Is there a gap in a qutrit chain with the move 10 ↔ 12?

Each site of an infinite chain has the states |0⟩, |1⟩, |2⟩, and H = Σhᵢ, where hᵢ acts on 2 consecutive sites as P₁ + P₂, with orthogonal projectors on
P₁: 2|10⟩ + 3|12⟩
P₂: the span of |01⟩, |11⟩
Bound Δ, the infimum of the positive spectrum over all finite defects and domain walls between zero-energy states.

All bounds are rounded outwards (lower ones down, upper ones up). The percentage width comes from the printed bounds.

The moves conserve the count N(1). Up to period 3, the repeating patterns on which no term acts are 0, 2, 02, 002 and 022.

Upper bounds. H maps a finite defect in such patterns only to other shapes and positions of it, and any positive level among these is at least Δ. A search of thousands of defects for low levels gave these examples:
- …000 11 000… and …000 112 000… form a closed class, which stays in place. On it 13H = [[30,6], [6,35]]. Here the lowest level is 2.
- …000 1 000… and …000 12 000… form a closed class, which stays in place. On it 13H = [[17,6], [6,22]]. Here the lowest level is 1.
- …222 101 000…, …222 121 000…, …222 1012 000… and …222 1212 000… form a closed class, which stays in place. On it 13H = [[21,6,6,0], [6,13,0,6], [6,0,26,6], [0,6,6,18]]. Here the lowest level is (13 − 2√13)/13 ≤ 0.4453.

On 3 sites, h₁+h₂ splits the strings on which it acts into connected classes:
001 (and 2 more with this spectrum): 1
010 012 (and 1 more with this spectrum): [[17,6], [6,22]]/13, eigenvalues 1, 2
011 (and 1 more with this spectrum): 2
100 120 (and 2 more with this spectrum): [[4,6], [6,9]]/13, eigenvalues 0, 1
101 121: [[17,6], [6,9]]/13, characteristic polynomial 13x² − 26x + 9, eigenvalues (13 − 2√13)/13, (13 + 2√13)/13

A short certificate, checked exactly, is M = {h₁,h₂} + ΣᵢΣ_P aᵢ(P) Pᵢ ≥ 0, where h = ΣP:
projector | a₁, a₂ | 1 − Σa
P₁ | 0.55, 0.02 | 0.43
P₂ | 0.01, 0.56 | 0.43
The anticommutators have total weight 1 at distance 1, as in H², and farther terms commute and have products ≥ 0. So the translates of M add up to at most H² − 0.43H, and Δ ≥ 0.43. On each class of connected states on which a term acts, M is
001 (and 2 more with this spectrum): 14/25
010 012 (and 1 more with this spectrum): [[821,1212], [1212,1831]]/1300, eigenvalues 1/100, 203/100
011 (and 1 more with this spectrum): 257/100
100 120 (and 1 more with this spectrum): [[44,66], [66,99]]/260, eigenvalues 0, 11/20
101 121: [[1748,930], [930,495]]/1300, eigenvalues 0.000123, 1.73
210 212: [[4,6], [6,9]]/650, eigenvalues 0, 1/50

Lower bounds. Let εₘ be the least nonzero level of m consecutive terms with open ends. Terms more than 1 apart commute, so their products are ≥ 0, and ‖h‖ ≤ 1. Squaring the block and adding its translates, as Knabe did, then gives Δ ≥ (mεₘ − 1)/(m − 1). Gosset and Mozgunov's weights j(m + 1 − j) on the terms give (ε₇ − 1/12) at m = 7. More flexibly, a semidefinite program makes Σᵢⱼhᵢhⱼ/(m − |i − j|) − γΣhᵢ/m + Y⊗1 − 1⊗Y ≥ 0 on the block, where Y acts on the excited states of m − 1 terms, within each class of strings that they connect. Over all translates Y cancels and only distant products are missing, so H² ≥ γH and Δ ≥ γ.
m | largest matrix | εₘ ≥ | in the class of | Knabe | Gosset–Mozgunov | unknowns in Y | γ | seconds
2 | 2 | 0.4452 | 101 | none | none | 3 | 0.445299 | 0.02
3 | 4 | 0.4452 | 1010 | 0.1678 | 0.201 | – | not run | <0.01
4 | 4 | 0.4452 | 02101 | 0.260 | 0.291 | – | not run | 0.02
5 | 8 | 0.4452 | 002101 | 0.3065 | 0.330 | – | not run | 0.05
6 | 8 | 0.4452 | 0002101 | 0.334 | 0.350 | – | not run | 0.1
7 | 16 | 0.4452 | 00002101 | 0.352 | 0.361 | – | not run | 0.4

What mattered at m = 2. Each version of that inequality is limited by a worst block state (uncertified), whose products at distance 0, 1, … add up to about the best γ, in units of its energy.
version | % of its energy in the leading parts of h | products by distance | γ
Y = 0 | P₁: 50, P₂: 50 | 1.000, −1.109 | none
full | P₁: 50, P₂: 50 | 1.000, −0.555 | 0.445299

So 0.445299 ≤ Δ ≤ 0.4453, a width of under 0.001% of the upper bound.